Temple's bound with a proved gap for a C₈H₆ hydrocarbon with two squares in the Hubbard model

The molecule is C₈H₆, with the SMILES C=C1C=C2C1=CC2=C. Its eight carbons, numbered in that order, have one π orbital each, and the nine bonds are 1–2–…–8, 2–5 and 4–7. The Hamiltonian is H = −t Σ hᵢⱼ + U Σ nᵢ↑nᵢ↓, where hᵢⱼ = Σσ (c†ᵢσ cⱼσ + h.c.) hops along a bond. Here t = 1 and U = 1, so energies are in units of t.

With eight π electrons and total spin 0, this finite lattice model has 1,764 multiplets, with energies E₀ ≤ E₁ ≤ …. We bound E₀ from both sides, using only products of the Hamiltonian with vectors.

Bounds are rounded outwards: lower ones (including Temple's ρ) down, and upper ones (the mean energies) up. Differences and percentages come from the printed numbers.

Temple's inequality says that a state with mean energy m and variance σ² gives E₀ ≥ m − σ²/(ρ − m), provided that m < ρ ≤ E₁. It follows from ⟨(H − E₀)(H − ρ)⟩ ≥ 0. A Ritz value for E₁ is an upper bound, so it can't serve as ρ. But the repulsion is positive, so no level Eⱼ falls as U grows, and at U = 0 all are known. The Hückel levels are ±2.5231, ±1.4413, ±0.5669 and ±0.4851. Listing their occupations from the lowest up, the free singlets begin:

level | occupations | energy
E₀ | 2222 | −10.0328
E₁ | 22211 | −9.0626
E₂–E₃ | 222101, 22121 | −8.9808
E₄ | 221201 | −8.8990
E₅–E₆ | 2221001, 21221 | −8.1064
E₇ | 22202 | −8.0924
E₈–E₉ | 2212001, 212201 | −8.0246
E₁₀–E₁₁ | 22112, 222011 | −8.0106
E₁₂–E₁₅ | 222002, 221111, 22022 | −7.9288
E₁₆–E₁₇ | 221102, 220211 | −7.8470
E₁₈ | 220202 | −7.7652
E₁₉ | 2122001 | −7.1502

The free E₁ gives ρ = −9.063, but at U = 1 the best trial state has m = −8.2134445, which is above it. So start from E₁₉ ≥ −7.151 and raise U in steps, with the start and the steps planned from the numerical low spectrum up to the final U. Eⱼ ≥ x means that at most j levels lie below x, so finding i of them in a window under x leaves at most j − i below the window, there and at all larger U. Residuals verify each value to 10⁻⁴ (0.03 s in all, without the planning).

U | known | eigenvalues found below that | conclusion
0.3 | E₁₉ ≥ −7.151 | −7.1624, −7.1663, −7.2163, −7.2487, −7.2676, −7.2966, −7.3672, −7.3965, −7.4028, −7.4198, −7.4449, −7.4644, −7.4706, −7.5784 | E₅ ≥ −7.579
0.6 | E₅ ≥ −7.579 | −7.6119, −7.7540, −7.7840, −7.8337 | E₁ ≥ −7.834

So ρ = −7.834 is valid at U = 1, whereas such a chain from E₅ is estimated to end near −8.30. The trial states are Lanczos vectors grown from the free ground singlet, which has Σ⟨nᵢ↑nᵢ↓⟩ = 8×0.250 = 2.000, and so m ≈ −10.0328 + 1×2.000. The tridiagonal matrix begins with −8.03, −3.07, −1.47, 0.68, 2.27 on its diagonal and 0.86, 2.35, 3.30, 3.90 beside it. Lehmann's bound is Temple's for the vector of the same Krylov space that makes it highest. Widths are shares of the 0.181 that m gains in all.

Lanczos steps | m ≥ E₀ | σ² | ρ − m | Temple | width | Lehmann | width
0 | −8.032 | 0.737 | 0.198 | −11.8 | 2082% | −11.8 | 2082%
1 | −8.177 | 0.1517 | 0.343 | −8.62 | 245% | −8.55 | 206%
2 | −8.2035 | 0.0503 | 0.3695 | −8.34 | 75% | −8.300 | 53%
3 | −8.2107 | 0.0156 | 0.3767 | −8.253 | 23% | −8.239 | 16%
4 | −8.2125 | 0.00457 | 0.3785 | −8.225 | 6.9% | −8.2209 | 4.6%
6 | −8.21336 | 0.000458 | 0.37936 | −8.2146 | 0.69% | −8.21419 | 0.46%
8 | −8.213433 | 0.000068 | 0.379433 | −8.21362 | 0.10% | −8.21354 | 0.059%
10 | −8.2134445 | 0.0000034 | 0.3794445 | −8.213454 | 0.0052% | −8.213452 | 0.0041%

Taking E₀ ≈ −8.2134445, after two steps the upper bound is off by 0.0099 and Temple's by 0.13. The inequality allows the admixed states to sit at ρ, 0.379 above E₀, while their typical excitation energy σ²/(m − E₀) is 0.0503/0.0099 ≈ 5.1. The numerical E₁ ≈ −7.129 in place of ρ would narrow Temple's last bracket by a factor of 2.86. Temple's last bound is −8.213454, and Lehmann's best gives −8.213452 ≤ E₀ ≤ −8.2134445. This singlet is nondegenerate, with the next at least 0.3794445 higher.